A strict-correlation bound on the ground state of six electrons hopping on 5 sites in a row

A finite lattice model has six spin-½ electrons, at most two per site. The sites are at A 0, B 1, C 2, D 3, E 4. The gate-screened pair energy 100(1/r − 1/√(r² + 4)) is rounded to w = 55, 15, 6, 3 at distances r = 1, 2, 3, 4. A pair on one site has w = 80. A trap 16r² around C gives the rounded site energies v = A 64, B 16, C 0, D 16, E 64. With n_i counting the particles on site i, the Hamiltonian is Ĥ = T + Σ v_i n_i + W, where W is the total repulsion and T hops with amplitude −t = −8 along the bonds AB, BC, CD, DE. E₀ is its lowest eigenvalue.

Bounds are rounded outwards (lower ones down, upper ones up). Gaps come from the printed numbers.

The pair energies are
   A  B  C  D  E
A 80 55 15  6  3
B    80 55 15  6
C       80 55 15
D          80 55
E             80

Upper bounds. Without hopping, the best configuration (list of occupied sites) is AACCEE, with repulsion 372 and site energy 256, so E₀ ≤ 628. A trial vector from diagonalizing 100 states of least |S_z| gives E₀ ≤ 609.48, with ⟨n⟩ = A 1.72, B 0.33, C 1.88, D 0.33, E 1.72 (rounding makes them total 5.98). Gaps are relative to the 18.52 that hopping gains.

Lower bounds. For any potential u, Ĥ = (T + Σ (v_i + u_i) n_i) + (W − Σ u_i n_i). The first part describes free fermions, and is at least the sum of its lowest filled levels, which are rounded down here. The second is classical, and is at least its minimum over the 45 configurations.
1. Take u = 0. The filled levels sum to −2·6.06 + 2·14.70 + 2·20.70 = 58.68. The classical minimum is 372, at AACCEE. So E₀ ≥ 430.68 (gap 965%).
2. Take u = −v, which leaves bare hopping. The filled levels sum to −2·13.86 − 2·8.00 + 2·0.00 = −43.72. The classical minimum is 372 + 256 = 628, at AACCEE. So E₀ ≥ 584.28 (gap 136%).
3. Take the mean field of the trial occupations, Σ_{j≠i} w_ij ⟨n_j⟩ + 40⟨n_i⟩, rounded and shifted: u = (0, 104, 41, 104, 0). The filled levels sum to 2·39.35 + 2·62.87 + 2·62.98 = 330.40. The classical minimum is 467 − 416 = 51, at ABBDDE. So E₀ ≥ 381.40 (gap 1232%).
4. Maximize over u, which is Kohn–Sham theory with the strictly correlated functional, and round: u = (0, 58.5, 69.5, 58.5, 0). The filled levels sum to 2·56.36 + 2·59.68 + 2·66.14 = 364.36. The classical minimum is 372 − 139 = 233, at AACCEE (tied with ABBDDE). So E₀ ≥ 597.36 (gap 65%).

Before u is rounded, mixtures of the free ground states and of the classical minima share one density, A 1.69, B 0.62, C 1.38, D 0.62, E 1.69 (uncertified). The determinant of the filled levels is itself a trial state, with energy at most 624.9. The gap of 12.12 has two sources: the trial vector lies 6.54 above step 4's sum of levels and 5.58 above its classical minimum. Eight of the vector's likeliest configurations are
configuration | repulsion W | Σu | W − Σu above its minimum | probability
AACCEE | 372 | 139 | 0 | 0.477
AACCDE | 433 | 197.5 | 2.5 | 0.177
ABCCEE | 433 | 197.5 | 2.5 | 0.177
ABCCDE | 500 | 256 | 11 | 0.050
AABCEE | 409 | 128 | 48 | 0.021
AACDEE | 409 | 128 | 48 | 0.021
AABCDE | 439 | 186.5 | 19.5 | 0.021
ABCDEE | 439 | 186.5 | 19.5 | 0.021

Changing the hopping, with u optimized anew and each gap relative to that hopping's gain:
t | E₀ ≥, with u = 0 | E₀ ≥, best u | E₀ ≤ | gap
1 | 435.9 | 627.007 | 627.620 | 161%
3 | 435.2 | 620.76 | 624.77 | 124%
8 | 430.6 | 597.36 | 609.48 | 65%
10 | 427.7 | 587.24 | 601.46 | 54%
30 | 368.0 | 481.11 | 503.59 | 18%
100 | 16.4 | 99.98 | 127.50 | 5.5%